Frustrating spins 3/2 on a three-bladed propeller of triangles

All 7 sites have spin s = 3/2. H = Σ J Sᵢ·Sⱼ over 9 bonds:
J = 3 on 6–7
J = 2 on 1–2, 1–3, 1–4, 1–5, 1–7
J = x on 1–6, 2–3, 4–5
As x rises from 0, bound the first point x* at which the ground state's total spin changes.

Bounds are rounded outwards (lower ones down, upper ones up), and the intercepts and slopes of the states' lines are rounded up. Percentages come from the printed bounds.

Write H = A + xB. For x ≤ 0, Lieb–Mattis applies to the sublattices {1,6} and {2,3,4,5,7}, of spins 2×3/2 = 3 and 5×3/2 = 15/2, so S = 9/2. Let E be the lowest energy with S = 9/2, and F that of the other 10 sectors. Certified diagonalization (0.1 s) gives, at x = 0:
S | multiplets | energy ≥ | slope ⟨B⟩ ≤
1/2 | 210 | −23.152 | −3.503
3/2 | 364 | −26.058 | −1.537
5/2 | 426 | −28.992 | 0.437
7/2 | 400 | −31.944 | 3.418
9/2 | 315 | −34.907 | 6.402
11/2 | 210 | −32.166 | 5.212
13/2 | 119 | −27.167 | 4.233
15/2 | 56 | −19.243 | 3.259
The 3 sectors left out have energy ≥ −5.256.

Split B into solvable pieces:
  S₁·S₆ ≥ −(3/2)×(3/2 + 1) = −3.75
  S₂·S₃ ≥ −(3/2)×(3/2 + 1) = −3.75; likewise S₄·S₅
So B ≥ −3.75 − 2×3.75 = −11.25. By Weyl, F ≥ −32.166 − 11.25x while E's state at x = 0 gives E ≤ −34.906 + 6.402x, so x* ≥ 2.74/17.652 ≥ 0.155.

E and F are concave, so they lie above their chords and below their states' lines ⟨A⟩ + x⟨B⟩. The spin holds while one of E's lines is under F's chords, and has changed once one of F's lines is under E's chords. A coarse scan first finds the spin changed at x = 1, so start there.
x = 1: E ≥ −28.661 with line −34.673 + 6.013x, and F ≥ −28.704 (S = 5/2) with line −28.766 + 0.064x.
  −34.673 + 6.013x minus F's chord is −2.507 at 0 and 0.044 at 1, so x* ≥ 1×2.507/2.551 ≥ 0.982.
  −28.766 + 0.064x minus E's chord is 6.141 at 0 and −0.041 at 1, so x* ≤ 1×6.141/6.182 ≤ 0.994.
x = 0.99: E ≥ −28.7209 with line −34.6803 + 6.0197x, and F ≥ −28.7094 (S = 7/2) with line −31.7204 + 3.0416x.
  [0, 0.99] is safe: at worst, at 0.99, −28.720 < −28.710.
  −34.6803 + 6.0197x minus F's chord is −0.011397 at 0.99 and 0.0434 at 1, so x* ≥ 0.99 + 0.01×0.011397/0.054797 ≥ 0.9920.
  −28.766 + 0.064x minus E's chord is 0.01826 at 0.99 and −0.041 at 1, so x* ≤ 0.99 + 0.01×0.01826/0.05926 ≤ 0.9931.

So 0.9920 ≤ x* ≤ 0.9931. The width is 0.11% of the lower end, and Weyl's bound reached 16% of that end. To first order in x, S = 5/2 would cross at (−28.992 + 34.907)/(6.402 − 0.437) ≈ 0.992. Classical spins start to cant near 1.00. Further diagonalization finds a ground state with S = 5/2 at x = 0.996 and 1; S = 1/2 or 3/2 (tied to rounding) at x = 2; S = 1/2 at x = 3 and 4; S = 3/2 at x = 6, 10 and 20.